Bound states of a waveguide junction with four leads

· · · A · ·
· · B C D →
· · E F G ·
· H I J K L
M N O · · ↓
↓ · ↓ · · ·

A to O are unit squares. Each arrow continues its row or column to infinity. With hard walls, bound the eigenvalues λₙ of −∇² below the continuum.

Bounds are rounded outwards (lower ones down, upper ones up). Gaps and binding energies come from the printed numbers.

The leads are 1 wide, so the continuum's edge is π² = 9.869604. Hersch's method gives each shared border its own number p, and adds p∫ψ² over that border to the energy on one side and −p∫ψ² on the other, which changes nothing in total. Each piece then separates into intervals with these Robin coefficients at their ends (∞ at walls), and λ₁ is at least the lowest piece's level. The table gives each interval's two coefficients and its ground state, with rounded constants and coordinates measured within the piece, and adds up the exact levels, each rounded down.

piece | x ends: ground state | y ends: ground state | level ≥
A | (∞, ∞): sin(πx) | (−2.85, ∞): sinh(2.83(1−y)) | 9.86 − 8.02 = 1.84
B | (∞, −0.84): sin(0.682x) | (−0.48, ∞): sin(1.19(1−y)) | 0.46 + 1.40 = 1.86
C | (0.84, 0.76): cos(1.19x − 0.62) | (−0.53, 2.85): sin(0.671(1−y) + 0.23) | 1.40 + 0.45 = 1.85
D | (−0.76, 2.83): sinh(0.219(1−x) + 0.077) | (−0.26, ∞): sin(1.39(1−y)) | −0.05 + 1.91 = 1.86
E | (∞, −0.46): sin(1.21x) | (0, 0.48): cos(0.642y) | 1.45 + 0.41 = 1.86
F | (0.46, 0.54): cos(0.960x − 0.45) | (0.49, 0.53): cos(0.969y − 0.47) | 0.92 + 0.93 = 1.85
G | (−0.54, ∞): sin(1.12(1−x)) | (0.37, 0.26): cos(0.772y − 0.45) | 1.25 + 0.59 = 1.84
H | (∞, −1.36): sinh(1.08x) | (0.3, ∞): sin(1.74(1−y)) | −1.17 + 3.03 = 1.86
I | (1.36, 0.01): cos(0.964x − 0.95) | (1.4, 0): cos(0.967(1−y)) | 0.92 + 0.93 = 1.85
J | (−0.01, 0.58): cos(0.687x + 0.015) | (∞, −0.49): sin(1.18y) | 0.47 + 1.38 = 1.85
K | (−0.58, 2.08): sin(0.441(1−x) + 0.21) | (∞, −0.37): sin(1.29y) | 0.19 + 1.66 = 1.85
L | (−2.08, ∞): sinh(2.01(1−x)) | (2.83, ∞): sin(2.43(1−y)) | −4.03 + 5.91 = 1.88
M | (∞, −2.08): sinh(2.01x) | (2.83, ∞): sin(2.43(1−y)) | −4.03 + 5.91 = 1.88
N | (2.08, −0.66): sin(0.179x + 0.086) | (∞, −0.3): sin(1.35y) | 0.03 + 1.82 = 1.85
O | (0.66, ∞): sin(1.90(1−x)) | (2.83, −1.4): sinh(1.33y + 0.51) | 3.62 − 1.78 = 1.84

The leads at D, L, M and O, with p = −2.83, have π² − 2.83² ≥ 1.86. So λ₁ ≥ 1.84.

Cutting off a lead 1.5 widths down with a Robin wall of coefficient κ leaves a tail that costs at least its threshold minus κ². So λₙ is at least the smaller of that and the cut region's n-th level, which finite elements bound by Lehmann–Goerisch. The same functions, with tails that decay at the rate κ, give upper bounds. Binding is the edge minus the upper bound.

n | κ | lower | upper | binding/edge | gap/binding
1 | 2.805 | 1.99624 | 1.99626 | 79.8% | 0.00025%
2 | 2.454 | 3.84243 | 3.84249 | 61.1% | 0.0010%
3 | 2.195 | 5.04990 | 5.05005 | 48.8% | 0.0031%
4 | 2.107 | 5.42800 | 5.42804 | 45.0% | 0.00090%
5 | 1.472 | 7.70083 | 7.70103 | 22.0% | 0.0092%
6 | 1.078 | 8.70638 | 8.70650 | 11.8% | 0.010%
7 | 0.7778 | 9.26425 | 9.26439 | 6.13% | 0.023%
8 | 0.5268 | 9.59183 | 9.59191 | 2.81% | 0.029%
9 | 0.04062 | 9.867874 | 9.867947 | 0.017% | 4.4%

Neumann cuts at the arrows' tails leave level 10 at or above 10.35, so exactly nine levels lie below the edge. The maps give the trial probabilities in percent (uncertified), with the sign of ψ, or ± where both signs matter.

n = 1, with under 1% in the leads:
 ·  ·  · <1  ·  ·
 ·  ·  4 13  4  ·
 ·  · 11 33 11  ·
 ·  1  7 11  4 <1
<1 <1  1  ·  ·  ·

n = 2, with 1% in the leads (rounding makes the sum 102%):
  ·   ·   ·  <1   ·   ·
  ·   ·  −1  −6  −4   ·
  ·   ·  +3  ±3  −4   ·
  · +14 +30  +3  <1  <1
 +1 +15 +17   ·   ·   ·

n = 3, with under 1% in the leads:
  ·   ·   ·  +1   ·   ·
  ·   · +10 +22  +2   ·
  ·   ·  +5 ±10 −10   ·
  ·  +1  ±1 −16 −18  −1
 <1  +2  +1   ·   ·   ·

n = 4, with 1% in the leads:
  ·   ·   ·  <1   ·   ·
  ·   ·  +3  ±5 −14   ·
  ·   · +17  ±9 −14   ·
  ·  −5  ±7  +5  −2  <1
 −1 −10  −7   ·   ·   ·

n = 5, with 5% in the leads:
  ·   ·   ·  <1   ·   ·
  ·   · −10  ±5 +17   ·
  ·   ·  ±5  ±2  ±5   ·
  ·  ±1 +13  ±4 −14  −5
 −3  −9  ±2   ·   ·   ·

n = 6, with 11% in the leads:
  ·   ·   ·  +2   ·   ·
  ·   ·  +2  +7  +1   ·
  ·   ·  ±1 −10  ±1   ·
  ·  ±1  +8  ±1 +13 +15
−14 −12  +1   ·   ·   ·

n = 7, with 30% in the leads:
  ·   ·   ·  <1   ·   ·
  ·   ·  <1  ±1  +5   ·
  ·   ·  +4  −3  ±1   ·
  ·  +2  ±3  ±1  +3  +9
+16  ±6 −16   ·   ·   ·

n = 8, with 13% in the leads:
  ·   ·   ·  +9   ·   ·
  ·   ·  ±2 +23  ±3   ·
  ·   · −12  ±4  −6   ·
  ·  <1  +2 +14  ±2  −3
 +4  ±1  −2   ·   ·   ·

n = 9, with 90% in the leads (rounding makes the sum 99%):
 ·  ·  · <1  ·  ·
 ·  · <1 <1 <1  ·
 ·  · <1 <1 −1  ·
 · −2 ±1 +1 <1 <1
+1 <1 +3  ·  ·  ·